An infinite checkered ladder of SrS, with a cell of 10.6 bohr and model ions

The chain runs along x with period a = 10.6 bohr, and each cell holds Sr at (0, 2.65, 0), (1/2, −2.65, 0) and S at (0, −2.65, 0), (1/2, 2.65, 0), given as (x/a, y, z) with y and z in bohr. The atoms are clamped model ions, with Z = 2, r_c = 1.95 for Sr, and Z = 6, r_c = 0.8 for S. They repel as point charges, and attract an electron by −Z[erf(2r/r_c + 2) + erf(2r/r_c − 2)]/2r. Electrons, N = 16 per cell, move in all of three-dimensional space with kinetic energy p²/2 and repulsion 1/r (atomic units). Bound the ground-state energy per cell, e, in the limit of long periodic supercells. Then do the same for a second geometry (alternating linear chain), with N = 8. That chain runs along x with period a = 10.1 bohr, and each cell holds Sr at (0, 0, 0) and S at (1/2, 0, 0), given as (x/a, y, z) with y and z in bohr.

Bounds are rounded outwards (lower ones down, upper ones up). Gaps, percentages and bounds on energy differences come from the printed numbers.

From below. Replace the repulsion by erf(r/s)/r with s = 1.8, which is smaller and has a positive Fourier transform. Its energy then lies above its tangent at any reference charge (Onsager). Neutralize each ion by Gaussian clouds ∝ exp(−r²/w²), with the charges Sr 2 (w = 3.4); S 6 (w = 1.4). The electrons become independent, and a cloud of charge q adds q erf(r/√(w² + s²))/r to its ion's potential, which makes it short-ranged:

r | 0.5 | 1 | 2 | 3 | 5
Sr | 0.51 | 0.41 | 0.0089 | −0.14 | −0.026
S | 1.2 | −1.8 | −0.64 | −0.13 | −0.0023

The constants per cell are −N/(s√π) = −5.015 for the electrons' self-energy, −16.060 for the clouds', and 0.958 from the leftover repulsions Σqq′ erfc(d/√(w² + w′² + s²))/d between sites at distance d. They come from these pairs, at unrounded d:

pair | d | number per cell | energy
Sr–S | 5.300 | 6 | 0.912
Sr–Sr | 7.495 | 2 | 0.042
Sr–Sr | 10.60 | 2 | 0.003
others | – | – | 0.0009

Neumann walls can only lower the levels, so cut space at a centred tube of cross-section 15 × 10. Outside it the potential exceeds −0.058, so nothing there lies below the Fermi level, −0.186. Each screened ion's potential is negative from the walls on, so adding its mirror images lowers the potential inside and makes it periodic. Those bands are certified with 4526 cosine and plane waves, where a Schur complement for the others costs 0.021, and on 15 k-points, where concavity in k costs 0.0031. With both allowances they sum to at least −5.238, and the occupied ones, with all but the farthest waves' part of that complement, are:

band | parity | near k = 0 | sampled range | electrons | energy
1 | even in z | −0.693 | −0.693 to −0.690 | 2 | −1.384
2 | even in z | −0.688 | −0.690 to −0.688 | 2 | −1.378
3 | even in z | −0.231 | −0.233 to −0.231 | 2 | −0.464
4 | even in z | −0.218 | −0.232 to −0.218 | 2 | −0.448
5 | even in z | −0.206 | −0.206 to −0.196 | 2 | −0.403
6 | odd in z | −0.199 | −0.199 to −0.191 | 2 | −0.392
7 | even in z | −0.195 | −0.196 to −0.194 | 2 | −0.389
8 | odd in z | −0.186 | −0.191 to −0.186 | 2 | −0.375
The energies total −5.233. Concavity, the farthest waves and rounding take off another 0.005.

From above. Take Bloch orbitals that vanish on the walls (3907 waves, periodic parts frozen around each of 5 k-points). Confining the electric field to the tube can only raise its energy (Thomson), which bounds the electrostatics by an Ewald sum over mirror images, whose cores only repel. The freezing damps exchange at separation r by no more than a factor 1 − (r/29)², and what lies beyond is negative and dropped.

trial state | kinetic | ions and Hartree ≤ | exchange ≤ | e ≤ | time
unpolarized | 7.485 | −23.259 | −4.673 | −20.44 | 7 s

The lower bound depends on the clouds as follows, each with its own s. The sums list the three constants in the order above, and gaps are relative to the trial state's exchange energy.

clouds | s | constants + bands | e ≥ | gap to −20.44, over 4.673 | time
points (w = 0) | 2.3 | −3.925 − 19.624 + 0.015 − 4.234 | −27.77 | 157% | 19 s
Sr 2 (w = 3.4); S 6 (w = 1.4) | 1.8 | −5.015 − 16.060 + 0.958 − 5.238 | −25.36 | 105% | 17 s

At fixed clouds, s trades two losses, measured here in the best trial state: the dropped repulsion erfc(r/s)/r, mirror images included, and the energy of the density's fluctuations about its mean.

s | dropped repulsion | fluctuations | constants + bands | e ≥
0.81 | 0.555 | 6.93 | −11.144 − 19.915 + 0.665 − 0.956 | −31.35
1.3 | 1.42 | 3.22 | −6.944 − 18.057 + 0.780 − 1.991 | −26.22
1.8 | 2.60 | 1.77 | −5.015 − 16.060 + 0.958 − 5.238 | −25.36
2.2 | 3.68 | 1.19 | −4.103 − 14.578 + 1.145 − 8.773 | −26.31
2.7 | 5.07 | 0.776 | −3.343 − 12.951 + 1.443 − 13.107 | −27.96

The walls can also be moved in. The spreads are the electrons' uncertified rms y and z.

tube | potential outside ≥ | e ≥ (Neumann) | spread | e ≤ (Dirichlet) | spread
11 × 6 | −0.62 | −30.38 | some at the floor | −19.00 | 2.75, 1.11
13 × 8 | −0.19 | −25.51 | 2.95, 1.34 | −20.17 | 2.88, 1.29
15 × 10 | −0.058 | −25.36 | 2.90, 1.31 | −20.44 | 2.95, 1.39

So −25.36 ≤ e ≤ −20.44, a gap of 0.308 per electron. Per cell it is 105% of the trial exchange energy and 24% of the upper bound's size. Narrowing the tube to 11 × 6 costs 5.02 below and 1.44 above, and there the proved floor outside, which is not sharp, limits the Fermi level. At s = 1.8 the two losses make up 52.8% and 36.0% of the gap, and the band sum's allowances 0.5%, which leaves 10.7% for the rest.

The second chain. With s = 1.8 and the clouds Sr 2 (w = 3.6); S 6 (w = 1.4), the pair terms include 0.446 from 2 Sr–S at 5.050 and 0.003 from 1 Sr–Sr at 10.10. In a tube of 10 × 10, the floor outside is −0.035 and the bands fill to −0.189:

band | parity | near k = 0 | sampled range | electrons | energy
1 | even in y, even in z | −0.687 | about −0.687 | 2 | −1.374
2 | even in y, even in z | −0.219 | −0.225 to −0.219 | 2 | −0.445
3 | even in y, odd in z | −0.191 | −0.191 to −0.189 | 2 | −0.379
4 | odd in y, even in z | −0.191 | −0.191 to −0.189 | 2 | −0.379
The energies total −2.577. Concavity, the farthest waves and rounding take off another 0.002.

trial state | kinetic | ions and Hartree ≤ | exchange ≤ | e ≤ | time
unpolarized | 3.727 | −11.592 | −2.325 | −10.19 | 7 s

clouds | s | constants + bands | e ≥ | gap to −10.19, over 2.325 | time
points (w = 0) | 2.3 | −1.962 − 9.812 + 0.009 − 2.111 | −13.88 | 159% | 6 s
Sr 2 (w = 3.6); S 6 (w = 1.4) | 1.8 | −2.508 − 8.008 + 0.449 − 2.579 | −12.65 | 106% | 6 s

s | dropped repulsion | fluctuations | constants + bands | e ≥
0.81 | 0.273 | 3.47 | −5.572 − 9.932 + 0.337 − 0.407 | −15.58
1.3 | 0.697 | 1.62 | −3.472 − 9.005 + 0.381 − 0.915 | −13.02
1.8 | 1.28 | 0.890 | −2.508 − 8.008 + 0.449 − 2.579 | −12.65
2.2 | 1.79 | 0.597 | −2.052 − 7.269 + 0.518 − 4.312 | −13.12
2.7 | 2.45 | 0.389 | −1.672 − 6.458 + 0.622 − 6.419 | −13.93

tube | potential outside ≥ | e ≥ (Neumann) | spread | e ≤ (Dirichlet) | spread
6 × 6 | −0.33 | −13.47 | some at the floor | −9.23 | 1.11, 1.11
8 × 8 | −0.100 | −12.75 | 1.36, 1.36 | −10.01 | 1.29, 1.29
10 × 10 | −0.035 | −12.65 | 1.32, 1.32 | −10.19 | 1.40, 1.40

So −12.65 ≤ e ≤ −10.19, a gap of 0.308 per electron. Per formula unit (2 in the first cell and 1 in the second), the second energy minus the first lies between −2.43 and 2.49, though the upper bounds alone differ by 0.03.